Is there a gap in a four-state chain with the moves 01 ↔ 32 and 13 ↔ 31?

Each site of an infinite chain has the states |0⟩, |1⟩, |2⟩, |3⟩, and H = Σhᵢ, where hᵢ acts on 2 consecutive sites as P₁ + P₂ + P₃, with orthogonal projectors on
P₁: |01⟩ − |32⟩
P₂: |13⟩ + 3|31⟩
P₃: |22⟩
Bound Δ, the infimum of the positive spectrum over all finite defects and domain walls between zero-energy states.

All bounds are rounded outwards (lower ones down, upper ones up). The percentage width comes from the printed bounds.

The moves conserve the counts N(1) + N(2) and N(1) + N(3). Up to period 3, the repeating patterns on which no term acts are 0, 1, 3, 02, 03, 12, 002, 003, 021, 023, 033 and 112.

Upper bounds. H maps a finite defect in such patterns only to other shapes and positions of it, and any positive level among these is at least Δ (z is the Bloch phase per step, tried at ±1). A search of hundreds of defects for low levels gave these examples:
- …000 111… and …000 32 111… form a closed class, which stays in place. On it 2H = [[1,−1], [−1,1]]. Here there is 1 zero mode, and the next level is 1.
- …111 3 111… only hops, in steps of 1. On it 10H = 10 + 3z + 3z⁻¹. At z = −1 this is 2/5.
- …000 12 000… and …000 322 000… form a closed class, which stays in place. On it 2H = [[1,−1], [−1,3]]. Here the lowest level is (2 − √2)/2 ≤ 0.292894.

On 3 sites, h₁+h₂ splits the strings on which it acts into connected classes:
001 032 (and 6 more with this spectrum): [[1,−1], [−1,1]]/2, eigenvalues 0, 1
012 322: [[1,−1], [−1,3]]/2, characteristic polynomial 2x² − 4x + 1, eigenvalues (2 − √2)/2, (2 + √2)/2
013 031 323 (and 1 more with this spectrum): [[6,3,−5], [3,9,0], [−5,0,5]]/10, characteristic polynomial x(20x² − 40x + 19), eigenvalues 0, (10 − √5)/10, (10 + √5)/10
022 (and 4 more with this spectrum): 1
113 131 311 (and 1 more with this spectrum): [[1,3,0], [3,10,3], [0,3,9]]/10, eigenvalues 0, 7/10, 13/10
222: 2

A short certificate, checked exactly, is M = {h₁,h₂} + ΣᵢΣ_P aᵢ(P) Pᵢ ≥ 0, where h = ΣP:
projector | a₁, a₂ | 1 − Σa
P₁ | 2/3, 1/12 | 1/4
P₂ | 3/5, 3/20 | 1/4
P₃ | 0, 3/4 | 1/4
The anticommutators have total weight 1 at distance 1, as in H², and farther terms commute and have products ≥ 0. So the translates of M add up to at most H² − (1/4)H, and Δ ≥ 1/4. On each class of connected states on which a term acts, M is
001 032 (and 2 more with this spectrum): [[1,−1], [−1,1]]/24, eigenvalues 0, 1/12
010 320 (and 1 more with this spectrum): [[1,−1], [−1,1]]/3, eigenvalues 0, 2/3
012 322: [[4,−10], [−10,25]]/12, eigenvalues 0, 29/12
013 031 323: [[269,117,−230], [117,81,−90], [−230,−90,200]]/600, characteristic polynomial x(1200x² − 1100x + 57), eigenvalues 0, 0.0551, 0.862
022 (and 1 more with this spectrum): 3/4
101 132 312: [[25,−55,−90], [−55,121,198], [−90,198,324]]/600, eigenvalues 0 (×2), 47/60
113 131 311 (and 1 more with this spectrum): [[3,15,18], [15,75,90], [18,90,108]]/200, eigenvalues 0 (×2), 93/100
130 310: [[3,9], [9,27]]/50, eigenvalues 0, 3/5
213 231: [[3,9], [9,27]]/200, eigenvalues 0, 3/20
220 (and 2 more with this spectrum): 0
222: 11/4

Lower bounds. Let εₘ be the least nonzero level of m consecutive terms with open ends. Terms more than 1 apart commute, so their products are ≥ 0, and ‖h‖ ≤ 1. Squaring the block and adding its translates, as Knabe did, then gives Δ ≥ (mεₘ − 1)/(m − 1). Gosset and Mozgunov's weights j(m + 1 − j) on the terms give (35/32)(ε₅ − 1/7) at m = 5. More flexibly, a semidefinite program makes Σᵢⱼhᵢhⱼ/(m − |i − j|) − γΣhᵢ/m + Y⊗1 − 1⊗Y ≥ 0 on the block, where Y acts on the excited states of m − 1 terms, within each class of strings that they connect. Over all translates Y cancels and only distant products are missing, so H² ≥ γH and Δ ≥ γ.
m | largest matrix | εₘ ≥ | in the class of | Knabe | Gosset–Mozgunov | unknowns in Y | γ | seconds
2 | 3 | 0.2928 | 012 | none | none | 3 | 0.249 | 0.04
3 | 6 | 0.2928 | 0012 | none | none | 28 | 0.292893 | 0.2
4 | 10 | 0.2928 | 00012 | 0.0570 | 0.110 | – | not run | 0.07
5 | 20 | 0.2928 | 000012 | 0.116 | 0.164 | – | not run | 0.2

What mattered at m = 3. Each version of that inequality is limited by a worst block state (uncertified), whose products at distance 0, 1, … add up to about the best γ, in units of its energy. With Y = 0 it has 25, 50, 25% of its energy on successive terms (averaged over degenerate states), whereas Y forces equal shares.
version | % of its energy in the leading parts of h | products by distance | γ
Y = 0 | P₁: 50, P₃: 50 | 1.000, −1.061, ≈0 | none
no products beyond distance 1 | P₁: 49, P₃: 44, P₂: 7 | 1.000, −0.749 | 0.250
full | P₁: 50, P₃: 50 | 1.000, −0.707, ≈0 | 0.292893

So 0.292893 ≤ Δ ≤ 0.292894, a width of under 0.001% of the upper bound.